Ground state of a quantum graph with three independent loops and three Dirichlet ends

The wires are AB, BC, BD, DH, FG, DO of length 1; BE, CF, CG, EH, GH, EO, FO of length 2. On each, the Hamiltonian is −d²/dx². At an end marked O, ψ = 0. At the vertices A to H, ψ is continuous and its outgoing slopes add up to zero. Bound the lowest level λ₁.

Bounds are rounded outwards (lower ones down, upper ones up), and the tabulated energies are rounded up. Gaps come from the printed bounds.

The total length is 20, and cutting AB would isolate a part from O, so rearrangement onto an interval with one free end gives λ₁ ≥ π²/1600 ≥ 0.00616.

The torsion function w solves −w″ = 1. Its vertex values, named after the vertices, obey Σ(own − neighbour's)/ℓ = Σℓ/2, summed over a vertex's wires, of lengths ℓ:

2A − 2B = 1
−2A + 7B − 2C − 2D − E = 5
−2B + 4C − F − G = 5
−2B + 6D − 2H = 3
−B + 3E − H = 6
−C + 4F − 2G = 5
−C − 2F + 4G − H = 5
−2D − E − G + 4H = 5

So (A, B, C, D, E, F, G, H) = (6399, 6123, 6882, 4237, 5065, 5781, 6741, 5760)/552.

wire | ℓ | w, with x from the first end | maximum | ∫w | ∫w²
AB | 1 | 2133/184 − x²/2 | 11.59 at A | 11.426 | 130.6
BC | 1 | 2041/184 + 15x/8 − x²/2 | 12.47 at C | 11.863 | 140.9
BD | 1 | 2041/184 − 35x/12 − x²/2 | 11.09 at B | 9.467 | 90.6
BE | 2 | 2041/184 + x/24 − x²/2 | 11.09 at x = 1/24 | 963/46 | 219.8
CF | 2 | 1147/92 + x/368 − x²/2 | 12.47 at x = 1/368 | 23.607 | 279.3
CG | 2 | 1147/92 + 321x/368 − x²/2 | 12.848 at x = 321/368 | 25.346 | 321.3
DH | 1 | 4237/552 + 1799x/552 − x²/2 | 240/23 at H | 9.139 | 84.1
EH | 2 | 5065/552 + 1799x/1104 − x²/2 | 10.50 at x = 1799/1104 | 20.277 | 205.9
FG | 1 | 1927/184 + 103x/46 − x²/2 | 12.21 at G | 11.426 | 130.8
GH | 2 | 2247/184 + 41x/368 − x²/2 | 12.22 at x = 41/368 | 23.313 | 272.3
DO | 1 | 4237/552 − 3961x/552 − x²/2 | 7.676 at D | 3.921 | 20.3
EO | 2 | 5065/552 − 3961x/1104 − x²/2 | 9.176 at E | 9.842 | 62.5
FO | 2 | 1927/184 − 1559x/368 − x²/2 | 10.47 at F | 11.139 | 80.4

For a positive function, the least value of −w″/w is a lower bound (Barta), so λ₁ ≥ 1/max w ≥ 0.07783. As a trial state, w gives λ₁ ≤ ∫w/∫w² ≈ 191.70/2038.8, at most 0.09403.

A bound on λ₂ comes from the trace of the Green function. Between vertices it is the inverse R of the conductance matrix, and 276R has the lower triangle

A: 555
B: 279 279
C: 210 210 348
D: 141 141 118 187
E: 141 141 118 95 279
F: 129 129 198 83 83 303
G: 153 153 222 107 107 231 351
H: 144 144 144 144 144 120 168 288

Setting ψ = 0 at all vertices lowers no level, and reduces Σ1/λₙ by T = Σℓ(Rᵤᵤ + Rᵤᵥ + Rᵥᵥ)/3 = (1113 + 837 + 607 + 1398 + 1698 + 1842 + 619 + 1422 + 885 + 1614 + 187 + 558 + 606)/828 = 97/6. It leaves the lowest levels π²/4 and π²/4. So 1/λ₁ ≤ T + 4/π², or λ₁ ≥ 0.06034, and 1/λ₂ ≤ T + 8/π² − 1/0.09403, or λ₂ ≥ 0.157.

With more digits, the energy of w is 191.7020/2038.813 ≈ 0.094026, and its variance is 20/2038.813 − 0.094026² ≈ 0.0009687. Temple's bound is 0.094026 − 0.0009687/(0.157 − 0.094026), so λ₁ ≥ 0.07864, above Barta's 0.07783. Each further step solves −v″ = w and replaces w by v. The table gives its energy and variance, and Temple's bound both with λ₂ ≥ 0.157 and with λ₂ ≥ 0.403, which an exact count of levels proves.

step | upper | variance | lower, with 0.157 | with 0.403 | smaller gap/upper | time so far
1 | 0.09403 | 0.000969 | 0.07864 | 0.09089 | 3.3% | <1 ms
2 | 0.0935296 | 4.85×10⁻⁶ | 0.093453 | 0.093513 | 0.018% | 2 ms
3 | 0.093518222 | 1.85×10⁻⁷ | 0.09351530 | 0.09351762 | 0.00064% | 5 ms
4 | 0.0935176777 | 9.44×10⁻⁹ | 0.093517528 | 0.093517647 | 3.3×10⁻⁵% | 7 ms